The terms of spin 1/2 of h⁷ with a reversed quadrupole force: a test of Hund's first rule by pair counting

Seven electrons occupy the 22 states of one l = 5 shell, without spin–orbit coupling. With n_λ the number of pairs of orbital angular momentum λ,
H = 100 n₀ − 84 n₁ − 49 n₂ − 72 n₃ − 14 n₄ − 6 n₅ + 49 n₆ + 41 n₇ + 59 n₈ − 18 n₉ − 39 n₁₀,
scaled and rounded from Coulomb repulsion on a sphere's surface, with the monopole part dropped and the quadrupole part reversed. Bound E, the lowest of the 1,512 terms of spin 1/2, and compare it with the term that Hund's rules pick.

Bounds are rounded outwards (lower ones down, upper ones up), the certificate's collected terms down, and the distance to Hund's term down. Gaps and percentages come from the printed numbers.

Hund's term ⁸T occurs once and contains the determinant with m = 5, 4, 3, 2, 1, 0, −1 up. That has n₁ = 9/11, n₃ = 21/11, n₅ = 46/13, n₇ ≈ 5.79 and n₉ ≈ 8.95, so, from the unrounded numbers, E(⁸T) ≈ −151.15. Likewise m = 5, 4, 3, 2 up and m = 5, 4, 3 down is a ²(L = 26) state with n₅ = 21/26, n₆ = 21/34, n₇ ≈ 3.60, n₈ = 75/38, n₉ = 309/34 and n₁₀ ≈ 4.91, so, from the unrounded numbers, E ≤ −65.3.

Minimizing ⟨H⟩ over mean n_λ ≥ 0, under conditions that every state obeys, bounds E from below. Of the 21 pairs, spin 1/2 makes Y = n₁ + n₃ + n₅ + n₇ + n₉ = S(S + 1)/2 + 3·7·5/8 = 27/2 triplets. So E ≥ −1501.5, at n₁ = 27/2 and n₂ = 15/2. The squares of the charge and spin multipoles of rank k ≤ 10 can't be negative: G_k = 7 + 2 Σ R_k n_λ ≥ 0 and G′_k = 21 + 2 (Σ_(λ odd) − 3 Σ_(λ even)) R_k n_λ ≥ 0, with the 6j symbol R_k = 11(−1)^λ{5 5 λ; 5 5 k}. With v particles unpaired (the seniority), the quasi-spin Casimir gives n₀ = (7 − v)(17 − v)/44. The levels divide into 1 with v = 1, 29 with v = 3, 283 with v = 5 and 1,199 with v = 7, so n₀ ≤ 24/11.

Each step imposes the violated condition that raises the bound most. Only the closest runners-up are named, and bounds come from the unrounded minima.
1. G₁ = 7 − (30 n₀ + 29 n₁ + 27 n₂ + 24 n₃ + 20 n₄ + 15 n₅ + 9 n₆ + 2 n₇ − 6 n₈ − 15 n₉ − 25 n₁₀)/15 is −32.6 there. Imposing G₁ ≥ 0 gives E ≥ −1278.0, at n₁ = 45/4, n₉ = 9/4 and n₁₀ = 15/2. In its place, G₃ (which was −21) would give −1349.6, G′₁₀ (which was −27) would give −1408.7 and G₁₀ (which was −6.8) would give −1420.0.
2. G′₁ = 21 + (90 n₀ − 29 n₁ + 81 n₂ − 24 n₃ + 60 n₄ − 15 n₅ + 27 n₆ − 2 n₇ − 18 n₈ + 15 n₉ − 75 n₁₀)/15 is −36 there. Imposing G′₁ ≥ 0 gives E ≥ −1101.5, at n₁ = 90/11, n₂ = 135/52, n₉ = 117/22 and n₁₀ = 255/52. In its place, G₁₀ (which was −12) would give −1179.2, G′₃ (which was −14) would give −1234.2 and G₃ (which was −8.1) would give −1252.4.
3. G₃ = 7 − (2730 n₀ + 2184 n₁ + 1232 n₂ + 129 n₃ − 805 n₄ − 1260 n₅ − 1036 n₆ − 168 n₇ + 924 n₈ + 1260 n₉ − 900 n₁₀)/1365 is −10.1 there. Imposing G₃ ≥ 0 gives E ≥ −1069.7, at n₁ = 21/11, n₂ = 135/52, n₃ = 92/13, n₉ ≈ 4.51 and n₁₀ = 255/52. In its place, G₁₀ (which was −3.6) would give −1081.5.
4. G₆ = 7 + (13260 n₀ + 3978 n₁ − 5066 n₂ − 5032 n₃ + 2040 n₄ + 5015 n₅ − 1271 n₆ − 4878 n₇ + 4614 n₈ − 1665 n₉ + 225 n₁₀)/6630 is −0.18 there. Imposing G₆ ≥ 0 gives E ≥ −1067.2, at n₁ ≈ 1.98, n₂ ≈ 2.52, n₃ ≈ 7.00, n₄ ≈ 0.0842, n₉ ≈ 4.52 and n₁₀ ≈ 4.89.
Now all 21 hold. For a certificate, subtract the conditions with rounded multipliers, collect terms, and give all 21 pairs the lowest coefficient:
H ≥ H − 15.39 G₁ − 7.6 G′₁ − 15.63 G₃ − 14.12 G₆ − 14.42 (Y − 27/2)
≥ −280.910 + 88.200 n₀ − 37.437 n₁ − 37.442 n₂ − 37.443 n₃ − 37.443 n₄ − 22.539 n₅ + 35.398 n₆ + 38.110 n₇ + 62.717 n₈ − 37.437 n₉ − 37.435 n₁₀
≥ −280.910 − 21·37.443 ≥ −1067.3. The unrounded certificate, which isn't printed, proves the stronger −1067.2.

The best S = 1/2 vector in 2,936 determinants, with n_λ ≈ 0.22, 2.41, 1.17, 3.89, 1.20, 2.37, 0.40, 0.33, 0.53, 4.50, 3.98, gives E ≤ −720.3. Its excess of 347.0 over −1067.3 comes from the certificate's terms (multiplier times value in the unrounded state), led by 14.12·6.26 for G₆ (25%), 100.16·0.527 for n₈ (15%), 15.63·2.63 for G₃ (12%), 7.6·4.84 for G′₁ (11%) and 14.904·2.37 for n₅ (10%). The linear program (3 ms) leaves a gap of 61% of 569.1, that vector's distance to ⁸T. For O cubic in the fermion operators, O†O + OO† ≥ 0 has no three-body part. These T1 and T2 conditions (0.2 s) raise the bound to −862.9 (gap 25%).
So −711.8 ≤ E − E(⁸T) ≤ −569.1, with the lower bound from the run with T1 and T2, whose own certificate isn't printed. The trial state proves that ⁸T isn't the ground term.

Lower and upper bounds on the lowest term of each spin, measured from ⁸T:
S | how many | linear program | + T1, T2 | at most
7/2 | 24 | −381.9 | −284.8 | −254.9
5/2 | 286 | −768.7 | −537.9 | −311.2
3/2 | 1,114 | −894.4 | −675.0 | −492.8
1/2 | 1,512 | −916.1 | −711.8 | −569.1
These bounds leave S = 3/2 or 1/2 open for the ground state.